Stark shift of dibromo(methyl)borane at 60 kV/cm

Treat dibromo(methyl)borane (SMILES CB(Br)Br) as a rigid rotor with principal axes a, b and c, ignoring nuclear spin. Its calculated dipole (B3LYP/def2-SVPD) is 1.39 D along the b axis. With no angular momentum about the field, a state is a function of the field's direction n = (x, y, z) in the frame (a, b, c). In GHz, with its rounded rotational constants, a coupling of 0.5034 per D·kV/cm and L = −i n×∇ on the unit sphere,

H = 4.91 L_x² + 1.16 L_y² + 0.947 L_z² − 42y.

Bound its lowest eigenvalue E, and how well 60 kV/cm orients the dipole. All claims are about this model, not about experiment.

Bounds, including derived ones and any figure marked "at least", are rounded outwards (lower ones down, upper ones up). Gaps and percentages come from the printed bounds.

The field term alone gives E ≥ −42. To use the kinetic energy, take Barta's bound E ≥ min Hψ/ψ with ψ = exp(k·n). The linear part of this local energy is (5.857k_y − 42)y, when k_x = k_z = 0, and the rest is −4.91(n×k)_x² − 1.16(n×k)_y² − 0.947(n×k)_z². Cancelling the linear part, with k ≈ (0, 7.17, 0), proves E ≥ −253, worse than before. The better choice k = (0, 1.9, 0) has

Hψ/ψ ≈ −30.872y − 3.419x² − 17.725z².

Add 17.73(x² + y² + z² − 1), which is zero, and complete the squares:

14.31x² + 17.73(y − 0.8706)² + 0.0049z² − 31.169.

Done in exact fractions, this gives E ≥ −31.17.

From above, k = (0, 2.7, 0) has |⟨n⟩| = coth 2|k| − 1/(2|k|) = 0.814856, with |k| = 2.70000, and energy (0.814856/2.70000)(2.9285·2.7² − 42·2.7). Hence E ≤ −27.78.

For a convergent ladder, keep the spherical harmonics up to J, and within the rest replace the field term by its minimum, −42. That lowers H and leaves only shell J + 1 coupled; higher shells lie above 0.947(J + 2)(J + 3) − 42. At J = 0 the coupled levels solve E = −42²/[3(−36.14 − E)], the rest of shell 1 lies at −39.89 and −35.93, and the bound is the least of all these.

J | lower | Ritz (upper) | gap/|E| | time
0 | −49 | 0 | 172% | 5 ms
1 | −43 | −21 | 77% | 5 ms
2 | −36.5 | −26.8 | 34% | 5 ms
3 | −30.6 | −28.1 | 8.8% | 6 ms
4 | −28.51 | −28.37 | 0.49% | 7 ms
5 | −28.4165 | −28.4084 | 0.029% | 7 ms
6 | −28.41208 | −28.41167 | 0.0014% | 10 ms
7 | −28.411892 | −28.411876 | 5.6×10⁻⁵% | 10 ms
8 | −28.411886 | −28.411885 | 3.5×10⁻⁶% | 20 ms

So the exponentials miss E by 9.7% from below and 2.2% from above, and the ladder passes them at J = 3 and J = 3. Second-order perturbation theory, −(42²/5.857)/3 = −100.4, is too low by at least 71. Harmonic libration about the field, with quanta 8.919 and 20.31, gives half their sum less 42, or −27.39, too high by at least 1.0.

E is concave in the field, and its slope against the relative field is −42⟨cos⟩, for the angle between dipole and field. At 59.4 and 60.6 kV/cm it is at least −28.06549 and −28.75866, against at most −28.41188 midway. So (−28.06549 + 28.41188)/0.01 ≤ 42⟨cos⟩ ≤ (−28.41188 + 28.75866)/0.01, and for dibromo(methyl)borane ⟨cos⟩ lies in [0.82473, 0.82567]. The next eigenvalue of this H, 2.107 above E without a field, lies in [−19.89172, −19.89170] by the last row's matrices, which is 8.52016 to 8.52019 above it.

Gaps and ratios use the printed bounds unless stated. Intermediate decimals and uncertified values are each rounded from full precision. The comparisons with E use the table's best bounds, which are tighter than the worked exponentials'.